Two-sided bounds on the ionization energies of FSiCl

FSiCl lies in the yz plane, with z pointing from Si to Cl and F on the +y side. It has F–Si = 1.63 Å, Si–Cl = 2.11 Å and ∠FSiCl = 101°. Ĥ is the Coulomb Hamiltonian of 18 electrons (22 more are frozen) in 11 orbitals: 10a′² 11a′² 12a′² 13a′² 3a″² 14a′² 4a″² 15a′² 16a′² of Hartree–Fock (RHF) in cc-pVDZ, and the lowest 2 of the 3 virtual combinations closest to the STO-3G space. Its rounded integrals define a finite-basis problem, not the continuum one. Energies are in eV, with totals counted from E(RHF) = −847.951 Eh. The Fock levels are 10a′ −43.58 (90% on F), 11a′ −29.96 (91% on Cl), 12a′ −20.73 (71% on F), 13a′ −18.42 (90% on F), 3a″ −18.12 (94% on F), 14a′ −16.08 (55% on Cl), 4a″ −13.09 (95% on Cl), 15a′ −13.00 (93% on Cl), 16a′ −10.68 (68% on Si), 5a″ 3.00 (91% on Si) and 17a′ 7.72 (75% on Si). Percentages are uncertified weights of orbitals on atoms and, below, of vectors in excitations i → a of the RHF determinant (only the largest are listed).

ψ is the lowest of 642 ¹A′ states (in Cs). Bound the vertical ionization energies I₁ ≤ I₂ ≤ …, counted within each symmetry, to ²A′ and ²A″ states of FSiCl⁺ in the same orbitals, with trial spaces of up to n + 1 holes and n particles (1h, 2h1p, …) and sharp floors under higher levels. Bounds are rounded outwards. Widths are taken from the printed bounds; other table entries, intermediate steps and diagnostics use unrounded values.

As exceptions, the intervals for I + ε and comparisons between bounds come from the printed numbers. In the tables, the Ritz value θ₁ is an upper bound, and so is rounded up.

A converged Temple bound fixes ψ's energy at −0.6890. Counted from there, Ritz values θ_j are upper bounds on I_j. Let W be the Gram matrix of their residuals, with W₁₁ = σ₁². Let β_m be level m + 1, rounded down after an untimed diagonalization and proved by a Cholesky factorization, so that I_(m+1) ≥ β_m. If θ_m < β_m, the eigenvalues of the m×m matrix θ_j δ_jk − W_jk/√((β_m − θ_j)(β_m − θ_k)) are lower bounds on I₁ to I_m (Lehmann; Temple for m = 1).

²A′ has 2760 states, beginning with 95% 16a′ hole, 91% 15a′ hole, 78% 14a′ hole and 67% 4a″ 16a′ → 5a″, and β₁ = 12.20, β₂ = 15.01 and β₃ = 16.80. The bare 16a′ hole has θ = 10.676 + 0.689, and 46% of its variance is from 2h1p terms; its largest part is 15% 14a′ 16a′ → 17a′. At 2h1p, θ₁ = 10.815, θ₂ = 12.807, W₁₁ = 15.81, W₂₂ = 15.18 and |W₁₂| = 0.3995. Temple gives I₁ ≥ 10.815 − 15.81/(12.20 − 10.815) ≈ −0.61. For m = 2 the diagonal is 10.815 − 15.81/4.195 = 7.05 and 12.807 − 15.18/2.203 = 5.92, and the coupling 0.3995/√(4.195×2.203) = 0.131, so I₁ ≥ 5.90 and I₂ ≥ 7.06.
space | size | ms | θ₁ | σ₁ | I₁ ≥ (m = 1) | I₁ ≥ (m = 2) | I₁ ≥ (m = 3) | I₂ without β₁ | I₃ without β₂
1h | 7 | 22 | 11.37 | 4.89 | −17.31 | −12.53 | −1021 | [4.83, 13.70] | [7.05, 16.78]
2h1p | 88 | 24 | 10.82 | 3.98 | −0.61 | 5.90 | 1.71 | [8.21, 12.81] | [9.01, 15.65]
3h2p | 610 | 57 | 10.35 | 0.851 | 9.95 | 10.19 | 10.23 | [11.86, 12.24] | [14.09, 15.06]
4h3p | 1780 | 900 | 10.338 | 0.312 | 10.285 | 10.317 | 10.322 | [12.171, 12.208] | [14.922, 15.020]
At 3h2p, m = 3 is 3.3 times as tight as Temple.

²A″ has 2685 states, beginning with 91% 4a″ hole, 79% 16a′² → 5a″, 76% 15a′ 16a′ → 5a″ and 91% 3a″ hole, and β₁ = 15.52, β₂ = 16.21 and β₃ = 17.16. The bare 4a″ hole has θ = 13.089 + 0.689, and 45% of its variance is from 2h1p terms; its largest part is 21% 4a″ 16a′ → 17a′. At 2h1p, Temple gives I₁ ≥ 12.914 − 3.867²/(15.52 − 12.914) ≈ 7.17.
space | size | ms | θ₁ | σ₁ | I₁ ≥ (m = 1) | I₁ ≥ (m = 2) | I₁ ≥ (m = 3)
1h | 2 | 15 | 13.78 | 5.67 | −4.66 | – | –
2h1p | 83 | 24 | 12.92 | 3.87 | 7.17 | – | −86.86
3h2p | 605 | 60 | 12.36 | 1.21 | 11.89 | 4.24 | 9.50
4h3p | 1775 | 910 | 12.325 | 0.368 | 12.281 | 12.289 | 12.296
At 4h3p, m = 3 is 1.5 times as tight as Temple. At 2h1p, m = 3 is 17 times looser than Temple.

The best bounds, including those from β, compare with Koopmans' theorem (ε is the Fock level, as rounded) as follows, for the distinct tabulated levels enclosed to within 2 eV:
state | largest part | I | width/I | Koopmans' −ε | I + ε
1 ²A′ | 95% 16a′ hole | [10.322, 10.338] | 0.15% | 10.68 | [−0.358, −0.342]
2 ²A′ | 91% 15a′ hole | [12.20, 12.208] | 0.066% | 13.00 | [−0.800, −0.792]
1 ²A″ | 91% 4a″ hole | [12.296, 12.325] | 0.24% | 13.09 | [−0.794, −0.765]
3 ²A′ | 78% 14a′ hole | [15.01, 15.020] | 0.067% | 16.08 | [−1.070, −1.060]